Gap of a valence-bond solid of spin 3/2

An infinite chain repeats the sites A, B, of spins 3/2, 3/2. H = Σhᵢ has P(3) on AB and P(2) + (1/2)P(3) on BA, where P(J) projects two neighbours on total spin J. Bound the bulk gap Δ.

All bounds are rounded outwards (lower ones down, upper ones up). The percentage width comes from the printed bounds, as does the percentage after “at least”, which is rounded down.

The ground state Ω has n = 1, 2 spin-½ singlets on AB, BA, which caps J at 2, 1, and is unique by the AKLT argument. With x = Sᵢ·Sᵢ₊₁:
AB: J = 0, 1, 2, 3 has x = −15/4, −11/4, −3/4, 9/4, so h = (4x + 15)(4x + 11)(4x + 3)/5760
BA: J = 0, 1, 2, 3 has x = −15/4, −11/4, −3/4, 9/4, so h = −(4x + 15)(4x + 11)(12x − 31)/3840

Upper bounds. The single mode ΣuᵢSᵢᶻΩ is orthogonal to Ω. Sᵢᶻ raises a bond's total spin J by at most 1, so the bond costs K|uᵢ − uᵢ₊₁|², with K the product of the top J's probability, the mean squared matrix element and the first penalty. Correlations are ⟨SᵢᶻSⱼᶻ⟩ = (Sᵢ+1)(Sⱼ+1)/3 times −n/(n+2) for each bond between.
bond | J: probability | squared element | K | −n/(n+2)
AB | 0: 1/6, 1: 5/12, 2: 5/12 | 2 → 3: 7/20 | 7/48 | −1/3
BA | 0: 3/8, 1: 5/8 | 1 → 2: 2/3 | 5/12 | −1/2
For uᵢ = (−1)ⁱ a cell has energy 9/4 and squared norm 25/3, so Δ ≤ 27/100. Optimizing a plane wave that alters Ω's matrix-product tensors on 1, 2, 3, 4 sites (7, 30, 94, 386 parameters, 0.6 s) gives Δ ≤ 0.254, 0.2246, 0.2222, 0.2219 at a phase per cell of 0. On 3 sites, waves with Sᶻ = 0, 1, 2 give 0.2222, 0.2222, 0.540.

On three sites the penalized spins of the two bonds overlap by 6j symbols. The lowest sectors of h₁ + h₂ with several states in which both bonds can be penalized:
sites | total spin | bond spins | overlaps | least nonzero level
ABA | 3/2 | 3 × 2,3 | [[√35/20,1/20]] | 800E³ − 2000E² + 1529E − 364 = 0, E = 0.4962
ABA | 5/2 | 3 × 2,3 | [[√10/5,1/5]] | 50E³ − 125E² + 79E − 14 = 0, E = 0.3121
ABA | 7/2 | 3 × 2,3 | [[√3/2,1/2]] | 8E² − 20E + 9 = 0, E = (5 − √7)/4
BAB has the same least levels as ABA.
Over all sectors, listed or not, the nonzero levels are at least 0.312 on ABA and BAB. As H² ≥ Σ(hᵢ + hᵢ₊₁)² − Σhᵢ², and h² is at most its largest weight times h, H² ≥ γH holds with γ, set by AB, equal to 0.312 + 0.312 − 1, which is not positive.

A short certificate, checked exactly:
on ABAB, 0.45{h₁,h₂} + {h₁,h₃} + 0.45{h₂,h₃} + 0.2P₁(3) + 0.45P₂(2) + 0.15P₂(3) + 0.18P₃(3) ≥ 0
on BABA, 0.55{h₁,h₂} + {h₁,h₃} + 0.55{h₂,h₃} + 0.22P₁(2) + 0.51P₂(3) + 0.22P₃(2) + 0.045P₃(3) ≥ 0
More distant products are ≥ 0, so adding the translates gives H² ≥ 0.11H, and Δ ≥ 0.11.

Lower bounds. Let εₘ be the least nonzero level of m consecutive terms with open ends. Terms more than 1 apart commute, so their products are ≥ 0, and ‖h‖ ≤ 1. Squaring the block and adding its translates, as Knabe did, then gives Δ ≥ (mεₘ − 1)/(m − 1). Gosset and Mozgunov's weights j(m + 1 − j) on the terms give (28/27)(ε₆ − 3/28) at m = 6. More flexibly, a semidefinite program makes Σᵢⱼhᵢhⱼ/(m − |i − j|) − γΣhᵢ/m + Y⊗1 − 1⊗Y ≥ 0 on the block, where Y acts on the excited states of m − 1 terms, within each total spin. Over all translates Y cancels and only distant products are missing, so H² ≥ γH and Δ ≥ γ.
m | largest matrix | εₘ ≥ | its total spin and sites | Knabe | Gosset–Mozgunov | unknowns in Y | γ | seconds
2 | 4 | 0.3120 | 5/2, ABA | none | none | 3 | fails (≈ −0.31) | 0.02
3 | 11 | 0.2802 | 2, ABAB | none | none | 34 | 0.142 | 0.1
4 | 36 | 0.2680 | 5/2, ABABA | 0.024 | 0.0809 | 371 | 0.2154 | 0.3
5 | 120 | 0.2590 | 3, ABABAB | 0.0737 | 0.127 | 4316 | 0.2203 | 17
6 | 426 | 0.2511 | 5/2, ABABABA | 0.101 | 0.149 | – | not run | 0.8

What mattered at m = 4. Each version of that inequality is limited by a worst block state (uncertified), whose products at distance 0, 1, … add up to about the best γ, in units of its energy. With Y = 0 it has 16, 34, 34, 16% of its energy on successive terms (averaged over degenerate states), whereas Y forces equal shares, on average over where the block starts.
version | % of its energy in the leading parts of h | products by distance | γ
Y = 0 | AB(3): 49, BA(2): 47, BA(3): 4 | 0.9809, −1.0023, 0.0939, 0.0014 | 0.0739
no products beyond distance 1 | AB(3): 49, BA(2): 46, BA(3): 5 | 0.977, −0.985 | none
full | AB(3): 51, BA(2): 47, BA(3): 2 | 0.989, −0.880, 0.103, 0.004 | 0.2154

So 0.2203 ≤ Δ ≤ 0.2219, a width of 0.72% of the upper bound. The bound from the best explicit u above is too high by at least 21%.